Three quarks of masses 1, 3/2 and 2 with a Coulomb strength of 0.1

In the 3D continuum (ħ = 1), with no exchange symmetry imposed, H = p₁²/2 + p₂²/3 + p₃²/4 + Σ (rᵢⱼ − 1/(10rᵢⱼ)). Bound the lowest energy E at zero total momentum.

Final and intermediate bounds are rounded outwards (lower ones down, upper ones up), with their coefficients rounded in the safe direction. Gaps come from the printed numbers.

1. Sharing the kinetic energy. Each of these momenta is conjugate to its pair's separation, and is squared using p₁ + p₂ + p₃ = 0:
k₁₂ = 0.56p₁ − 0.44p₂, k₁₂² = 0.56p₁² + 0.44p₂² − 0.2464p₃²
k₁₃ = 0.6p₁ − 0.4p₃, k₁₃² = 0.6p₁² − 0.24p₂² + 0.4p₃²
k₂₃ = p₂/2 − p₃/2, k₂₃² = −p₁²/4 + p₂²/2 + p₃²/2
The kinetic energy is at least 0.563k₁₂² + 0.473k₁₃² + 0.398k₂₃², term by term:
p₁²: 0.56·0.563 + 0.6·0.473 − (1/4)·0.398 ≤ 1/2
p₂²: 0.44·0.563 − 0.24·0.473 + (1/2)·0.398 ≤ 1/3
p₃²: −0.2464·0.563 + 0.4·0.473 + (1/2)·0.398 ≤ 1/4

2. The pairs. H is at least the sum of three pair Hamiltonians, each its ak² plus its potential. If φu > 0 and Q = r(h − ε)(φu)/φ ≥ 0, then h ≥ ε, by Barta's inequality. The polynomial u is the series solution of Q = 0, cut off and rounded down.
As 0.563 ≥ 1/1.78, pair 12 is at least h/1.78, with h = −∇² − 0.178/r + 1.78r.
ε = 3.15, φ = exp(−2.3r): Q = −ru″ − (2 − 4.6r)u′ + (4.422 − 8.44r + 1.78r²)u.
Then u = 1 + 2.21r + 1.91r² + 0.762r³ gives Q ≥ 0.002 + 0.03862r + 0.00162r² + 1.698r³ − 3.032r⁴ + 1.356r⁵ ≥ 0, as 3.032² ≤ 4·1.698·1.356.
As 0.473 ≥ 1/2.12, pair 13 is at least h/2.12, with h = −∇² − 0.212/r + 2.12r.
ε = 3.52, φ = exp(−2.5r): Q = −ru″ − (2 − 5r)u′ + (4.788 − 9.77r + 2.12r²)u.
Then u = 1 + 2.39r + 2.27r² + 1.02r³ gives Q ≥ 0.008 + 0.00332r + 0.09846r² + 3.072r³ − 5.153r⁴ + 2.162r⁵ ≥ 0, as 5.153² ≤ 4·3.072·2.162.
As 0.398 ≥ 1/2.52, pair 23 is at least h/2.52, with h = −∇² − 0.252/r + 2.52r.
ε = 3.92, φ = exp(−2.6r): Q = −ru″ − (2 − 5.2r)u′ + (4.948 − 10.68r + 2.52r²)u.
Then u = 1 + 2.474r + 2.404r² + 1.082r³ gives Q ≥ 0.002152r + 0.010272r² + 2.7926r³ − 5.4977r⁴ + 2.7266r⁵ ≥ 0, as 5.4977² ≤ 4·2.7926·2.7266.
So E ≥ 3.15/1.78 + 3.52/2.12 + 3.92/2.52 ≥ 4.985.

3. A Gaussian. Take ψ = exp(−(3r₁₂² + 3r₁₃² + 4r₂₃²)/2), and read its coefficients as conductances, with Laplacian
L = [6, −3, −3; −3, 7, −4; −3, −4, 7].
With node 3 grounded, its inverse is [7, 3; 3, 6]/33.
The resistances Rᵢⱼ are 7 (12), 7 (13) and 6 (23), over 33. Each component of rᵢⱼ has the variance Rᵢⱼ/2, so ⟨r⟩ = 2√(R/π) and ⟨1/r⟩ = 2/√(πR), while ⟨pᵢ²⟩ = 3Lᵢᵢ/2. The kinetic energy is (3/4)(6 + 7/(3/2) + 7/2) = 85/8, Σ⟨1/r⟩ = 2√(33/π)·(1/√7 + 1/√7 + 1/√6) ≥ 7.5462, and Σ⟨r⟩ = 2(√7 + √7 + √6)/√(33π) ≤ 1.5206.

4. The upper bound. Stretching that state by t gives ⟨H⟩ ≤ 85/(8t²) + 1.5206t − 0.75462/t. At t = 2.34, E ≤ 5.177.

Result: 4.985 ≤ E ≤ 5.177. The gap is 9.9% of the trial state's kinetic energy, (85/8)/2.34² ≈ 1.94. Exact pair levels, which guided each ε, would give 5.139, and a basis of Gaussians gives 5.155 (both uncertified).

Second case. With no exchange symmetry imposed, H = p₁²/2 + p₂²/3 + p₃²/4 + Σ (rᵢⱼ − 1/(4rᵢⱼ)).

1. Sharing the kinetic energy.
k₁₂ = 0.57p₁ − 0.43p₂, k₁₂² = 0.57p₁² + 0.43p₂² − 0.2451p₃²
k₁₃ = 0.6p₁ − 0.4p₃, k₁₃² = 0.6p₁² − 0.24p₂² + 0.4p₃²
k₂₃ = p₂/2 − p₃/2, k₂₃² = −p₁²/4 + p₂²/2 + p₃²/2
The kinetic energy is at least 0.564k₁₂² + 0.465k₁₃² + 0.404k₂₃², term by term:
p₁²: 0.57·0.564 + 0.6·0.465 − (1/4)·0.404 ≤ 1/2
p₂²: 0.43·0.564 − 0.24·0.465 + (1/2)·0.404 ≤ 1/3
p₃²: −0.2451·0.564 + 0.4·0.465 + (1/2)·0.404 ≤ 1/4

2. The pairs.
As 0.564 ≥ 1/1.78, pair 12 is at least h/1.78, with h = −∇² − 0.445/r + 1.78r.
ε = 2.87, φ = exp(−2.4r): Q = −ru″ − (2 − 4.8r)u′ + (4.355 − 8.63r + 1.78r²)u.
Then u = 1 + 2.17r + 1.87r² + 0.762r³ gives Q ≥ 0.015 + 0.01635r + 0.00475r² + 2.015r³ − 3.248r⁴ + 1.356r⁵ ≥ 0, as 3.248² ≤ 4·2.015·1.356.
As 0.465 ≥ 1/2.16, pair 13 is at least h/2.16, with h = −∇² − 0.54/r + 2.16r.
ε = 3.21, φ = exp(−2.6r): Q = −ru″ − (2 − 5.2r)u′ + (4.66 − 9.97r + 2.16r²)u.
Then u = 1 + 2.33r + 2.167r² + 0.9637r³ gives Q ≥ 0.0018r + 0.00052r² + 2.9523r³ − 4.9274r⁴ + 2.0815r⁵ ≥ 0, as 4.9274² ≤ 4·2.9523·2.0815.
As 0.404 ≥ 1/2.48, pair 23 is at least h/2.48, with h = −∇² − 0.62/r + 2.48r.
ε = 3.45, φ = exp(−2.7r): Q = −ru″ − (2 − 5.4r)u′ + (4.78 − 10.74r + 2.48r²)u.
Then u = 1 + 2.39r + 2.265r² + 1.008r³ gives Q ≥ 0.0002r + 0.0041r² + 2.7489r³ − 5.2088r⁴ + 2.4998r⁵ ≥ 0, as 5.2088² ≤ 4·2.7489·2.4998.
So E ≥ 2.87/1.78 + 3.21/2.16 + 3.45/2.48 ≥ 4.489.

3. A Gaussian. Take ψ = exp(−(3r₁₂² + 4r₁₃² + 5r₂₃²)/2), and read its coefficients as conductances, with Laplacian
L = [7, −3, −4; −3, 8, −5; −4, −5, 9].
With node 3 grounded, its inverse is [8, 3; 3, 7]/47.
The resistances Rᵢⱼ are 9 (12), 8 (13) and 7 (23), over 47. The kinetic energy is (3/4)(7 + 8/(3/2) + 9/2) = 101/8, Σ⟨1/r⟩ = 2√(47/π)·(1/√9 + 1/√8 + 1/√7) ≥ 8.2374, and Σ⟨r⟩ = 2(√9 + √8 + √7)/√(47π) ≤ 1.3948.

4. The upper bound. Stretching that state by t gives ⟨H⟩ ≤ 101/(8t²) + 1.3948t − 2.0593/t. At t = 2.44, E ≤ 4.680.

Result: 4.489 ≤ E ≤ 4.680. The gap is 9.0% of the trial state's kinetic energy, (101/8)/2.44² ≈ 2.12. Exact pair levels would give 4.621, and a basis of Gaussians gives 4.646 (both uncertified).